Two-electron density-matrix bounds for quartet Mg₂⁻, (3e, 6o)

The bond length is set to 2.70 Å. H is the Coulomb Hamiltonian of 3 electrons in the 6 natural orbitals of a ⁴Au CASSCF/cc-pVDZ solution, with 11 inner orbitals (4 ag, 1 b₂g, 1 b₃g, 3 b₁u, 1 b₂u, 1 b₃u) kept full. This finite model is defined by its integrals in double precision, and its lower bounds say nothing about the continuum.

Orbitals (D2h labels; main atomic weights):
1 (b₂u), 2 (b₃u): π; Mg 3p 98%
3 (b₁u): σ*; Mg 3s 88%, Mg 3p 11%
4 (ag): σ; Mg 3p 90%
5 (b₂g), 6 (b₃g): π*; Mg 3p 98%

The determinant Φ with occupations |111000⟩ and unpaired spins up lies at −399.1594 hartree. E is H's lowest quartet eigenvalue, in millihartree (mEh) from there, and −E will be called the correlation energy. How closely does each positivity condition bound E, and what does it forbid?

Energy bounds are rounded outwards (lower ones down, upper ones up). The gaps and percentages that follow come from the printed numbers, and are rounded up where marked ≤.

⟨H⟩ is linear in the one- and two-electron density matrices (the moments), so its minimum under conditions that every state obeys is a lower bound, here certified in interval arithmetic. The minimizing moments are called the optimum. With annihilators a, occupations n = a†a and their total N, ⟨B†B⟩ ≥ 0 for any linear combination B of monomials aa (D), a†a† (Q) or a†a (G). For aaa (T1), the three-electron terms cancel in ⟨B†B + BB†⟩ ≥ 0. With S_z = S = 3/2, the sum rules are ⟨X(N↑ − 3)⟩ = ⟨XN↓⟩ = ⟨XS₊⟩ = 0 for X = 1 or a†a. They fix 3 ↑↑, 0 ↑↓ and 0 ↓↓ electron pairs, and 3, 18 and 15 hole pairs. The 162 distinct moments fill blocks of these sizes.
operators | Ag | B₁g | B₂g | B₃g | Au | B₁u | B₂u | B₃u
D, Q, ΔS_z = 0 | 6 | 4 | 4 | 4 | 4 | 6 | 4 | 4
D, Q, ΔS_z = ±1 | 0 | 2 | 2 | 2 | 2 | 3 | 2 | 2
G, ΔS_z = 0 | 12 | 8 | 8 | 8 | 8 | 12 | 8 | 8
G, ΔS_z = ±1 | 6 | 4 | 4 | 4 | 4 | 6 | 4 | 4
T1, ΔS_z = ±1/2 | 11 | 12 | 11 | 11 | 12 | 11 | 11 | 11
T1, ΔS_z = ±3/2 | 2 | 4 | 2 | 2 | 4 | 2 | 2 | 2

H couples Φ by V = 36 mEh to a function with occupations |100110⟩ that lies Δ = 216 above it, so those two alone reach about Δ/2 − √(V² + Δ²/4) = −5.8. Full CI (4 ⁴Au functions) gives a state Ψ with the leading weights |111000⟩ 0.953, |100110⟩ 0.016, |010101⟩ 0.016, |001011⟩ 0.015 and occupations 0.969, 0.969, 0.969, 0.031, 0.031, 0.031. Ψ proves E ≤ −12.8472 and is numerically exact, so a lower bound's gap to that is its own slack.

In the ladder, Pauli caps each spin orbital at one electron. An eigenvalue is the least value of a condition's mean square over B with coefficients of norm 1, and the last column has those below −10⁻⁵ of the next two conditions, at each optimum.
conditions | E ≥ | gap | gap over −E | seconds | eigenvalues
D | −70.7 | 57.8528 | 450% | 0.05 | Q −0.50, G −0.95
D+Pauli | −40.7 | 27.8528 | 217% | 0.06 | Q −0.19, G −0.29
DQ | −30.08 | 17.2328 | 134% | 0.09 | G −0.19, T1 −0.19
DG | −13.338 | 0.4908 | 3.8% | 0.1 | T1 −0.0034
DQG | −13.338 | 0.4908 | 3.8% | 0.2 | T1 −0.0034
DQG+T1 | −12.8473 | 0.0001 | ≤ 0.00078% | 0.3 | –

The D+Pauli optimum violates Q, for example on orbitals 3 [σ*] and 4 [σ]. For B = a†₃↑a†₄↑, B†B = (1−n₃↑)(1−n₄↑) = 1 − n₃↑ − n₄↑ + n₃↑n₄↑ has the rounded mean 0.000 in Ψ, but −0.195 in that optimum. In all, Q closes 38% of the D+Pauli gap. Imposing this inequality alone gives E ≥ −36.2, or 42% of the gain from Q. All of Q on these 2 orbitals gives E ≥ −36.2, or 42% of that gain.

The DQ optimum violates G, for example on orbitals 1, 2 [π], 3 [σ*], 4 [σ] and 5, 6 [π*]. Take B₁ = a†₄↑a₃↑, B₂ = a†₁↑a₆↑ and B₃ = a†₂↑a₅↑.
rounded mean of | Ψ | DQ
B₁†B₁ = n₃↑(1−n₄↑) = n₃↑ − n₃↑n₄↑ | 0.969 | 0.918
B₂†B₂ = (1−n₁↑)n₆↑ = n₆↑ − n₁↑n₆↑ | 0.031 | 0.082
B₃†B₃ = (1−n₂↑)n₅↑ = n₅↑ − n₂↑n₅↑ | 0.031 | 0.082
B₁†B₂ = a†₃↑a₄↑a†₁↑a₆↑ = −a†₁↑a†₃↑a₆↑a₄↑ | −0.122 | −0.274
B₁†B₃ = a†₃↑a₄↑a†₂↑a₅↑ = −a†₂↑a†₃↑a₅↑a₄↑ | −0.122 | −0.274
B₂†B₃ = a†₆↑a₁↑a†₂↑a₅↑ = −a†₂↑a†₆↑a₅↑a₁↑ | 0.016 | 0.000
For B = B₁ + 2B₂ + 2B₃, the last column gives ⟨B†B⟩ = 0.918 + 4×0.082 + 4×0.082 − 4×0.274 − 4×0.274 + 8×0.000 = −0.618, against 0.369 in Ψ. In all, G closes 97% of the DQ gap. Imposing this 3×3 block alone gives E ≥ −26.07, or 24% of the gain from G.

Q adds next to nothing to DG.

The DQG optimum violates T1, for example on orbitals 1, 2 [π], 4 [σ] and 5, 6 [π*]. Take B₁ = a₆↑a₅↑a₄↑ and B₂ = a₄↑a₂↑a₁↑ (braces are anticommutators).
rounded mean of | Ψ | DQG
{B₁†, B₁} = n₄↑n₅↑n₆↑ + (1−n₄↑)(1−n₅↑)(1−n₆↑) = 1 − n₄↑ − n₅↑ − n₆↑ + n₄↑n₅↑ + n₄↑n₆↑ + n₅↑n₆↑ | 0.9535 | 0.9496
{B₂†, B₂} = n₁↑n₂↑n₄↑ + (1−n₁↑)(1−n₂↑)(1−n₄↑) | 0.0153 | 0.0167
{B₁†, B₂} = [n₄↑ + (1−n₄↑)]a†₅↑a†₆↑a₂↑a₁↑ = a†₅↑a†₆↑a₂↑a₁↑ | 0.1208 | 0.1302
For B = B₁ − 7B₂, the last column gives ⟨B†B + BB†⟩ = 0.9496 + 49×0.0167 − 14×0.1302 = −0.0549, against 0.0120 in Ψ. In all, T1 closes 99.98% of the DQG gap. Imposing this 2×2 block alone gives E ≥ −13.269, or 14% of the gain from T1. All of T1 on these 5 orbitals gives E ≥ −13.269, or 14% of that gain.

The optima's moments, here and above, are uncertified. In this selection, n with no arrow counts both spins, and S is an orbital's spin.
rounded mean of | Ψ | DQG+T1 | DQG | DQ
n₁, n₂, n₃ | 0.969 | 0.969 | 0.965 | 0.918
n₄, n₅, n₆ | 0.031 | 0.031 | 0.035 | 0.082
S₁·S₂ | 0.238 | 0.238 | 0.237 | 0.230

So −12.8473 ≤ E ≤ −12.8472.